Sum-rule bounds on the polarizability of SiF⁺

SiF⁺ has a bond of 1.54 Å, with z pointing from Si to F. Ĥ is the Coulomb Hamiltonian of 8 electrons (14 more are frozen) in 8 orbitals: 6σ² 2π⁴ 7σ² of Hartree–Fock (RHF) in aug-cc-pVDZ, and the 4 virtual combinations spanning their coupled response to an electric field along x. Its rounded integrals define a finite-basis problem, not the continuum one. Energies are in Eh, with totals counted from E(RHF) = −388.113 Eh. The Fock levels are 6σ −1.058 (80% on F), 2π −0.956 (94% on F), 7σ −0.759 (89% on Si), v₁ −0.236, v₂ 0.175, v₃ 0.415 and v₄ 0.479. Percentages are uncertified weights of orbitals on atoms and, below, of vectors in excitations i → a of the RHF determinant (only the largest are listed).

ψ is the lowest of 480 ¹A₁ states (in C₂v). An excited state n, at ω above it, has strength s = |⟨n|X|ψ⟩|², where X sums the electrons' coordinates. Bound α_xx = 2Σs/ω in atomic units, from the sums m_k = Σsωᵏ, which are expectation values in ψ, and a sharp floor under ω. Bounds are rounded outwards. Widths are taken from the printed bounds; other table entries, intermediate steps and diagnostics use unrounded values.

X takes ψ into 444 excited ¹B₁ states, as 50% 7σ → v₁, 20% 2π → v₂ and 11% 2π → v₃. The lowest (99% 7σ → v₁) has ω ≥ Δ = 0.309. Both ψ and Δ come from an untimed diagonalization, and are then verified. The sums are m₀ = 4.22044, m₁ = 2.77245, m₂ = 2.33317 and m₃ = 2.28377. Putting every ω at Δ gives Unsöld's α_xx ≤ 2m₀/Δ = 8.4409/0.309 ≈ 27.4. The mean is a₁ = m₁/m₀ = 0.65691, so by convexity α_xx ≥ 8.4409/0.65691 ≈ 12.8. With the variance b₁² = m₂/m₀ − a₁² ≈ 0.12129, the worst case is a 2×2 matrix with elements a₁, b₁ and a* that has one level at Δ. That needs a* = 0.309 + 0.12129/(0.65691 − 0.309) ≈ 0.6576, so α_xx ≤ 8.4409/(0.65691 − 0.12129/0.6576) ≈ 17.9. From m₃ the true element is a₂ ≈ 0.8103, and 8.4409/(0.65691 − 0.12129/0.8103) ≈ 16.64 is a lower bound again. In general the sums through m_2k fix k Lanczos steps, and α_xx = 2m₀/(a₁ − b₁²/(a₂ − b₂²/…)). As the derivatives of 1/ω alternate in sign, this is too low when cut off after a_k (Gauss), and too high when closed by the a* that puts a pole at Δ (Radau):
k | a_k | b_k | a* | α_xx ≥ | ≤ | width/middle
1 | 0.6569 | 0.3483 | 0.6576 | 12.8 | 17.9 | 33%
2 | 0.8103 | 0.3647 | 1.180 | 16.64 | 17.48 | 4.9%
3 | 1.914 | 1.104 | 1.972 | 17.11 | 17.39 | 1.6%
4 | 2.748 | 1.171 | 2.075 | 17.282 | 17.364 | 0.47%
5 | 2.889 | 1.586 | 3.398 | 17.333 | 17.360 | 0.16%
6 | 5.089 | 1.884 | 2.408 | 17.3481 | 17.3570 | 0.051%
7 | 4.565 | 2.514 | 3.237 | 17.3517 | 17.3559 | 0.024%

The 7 steps take 1 ms. At k = 2, Gauss puts the rounded strengths 2.564 at 0.377 and 1.656 at 1.090, and Radau 1.942 at 0.309, 2.007 at 0.886 and 0.271 at 1.452. The uncertified spectrum's main lines are 1.83 at 0.309 (99% 7σ → v₁), 0.759 at 0.787 (92% 2π → v₂) and 0.651 at 1.034 (79% 2π → v₃). Radau's pole at Δ gives 72% of its bound, and the real level 68% of α_xx. The upper side has 14% of the unrounded slack. The oscillator strengths sum to 2m₁ = 5.54, against 8 active electrons.

For comparison, coupled Hartree–Fock with all electrons and all of aug-cc-pVDZ gives α_xx = 18.7 (uncertified). At a frequency ν < 0.309, 2/ω becomes 1/(ω − ν) + 1/(ω + ν). At k = 7, the ν² coefficient of α_xx lies in [132.45, 132.95], and α_xx(ν) in:
ν | k = 1 | k = 2 | k = 7
0.093 | [13.1, 19.3] | [17.5, 18.8] | [18.6042, 18.6141]
0.19 | [14.0, 26.4] | [21.3, 25.4] | [24.828, 24.905]
0.28 | [15.7, 81.0] | [33.5, 75.7] | [69.3, 72.6]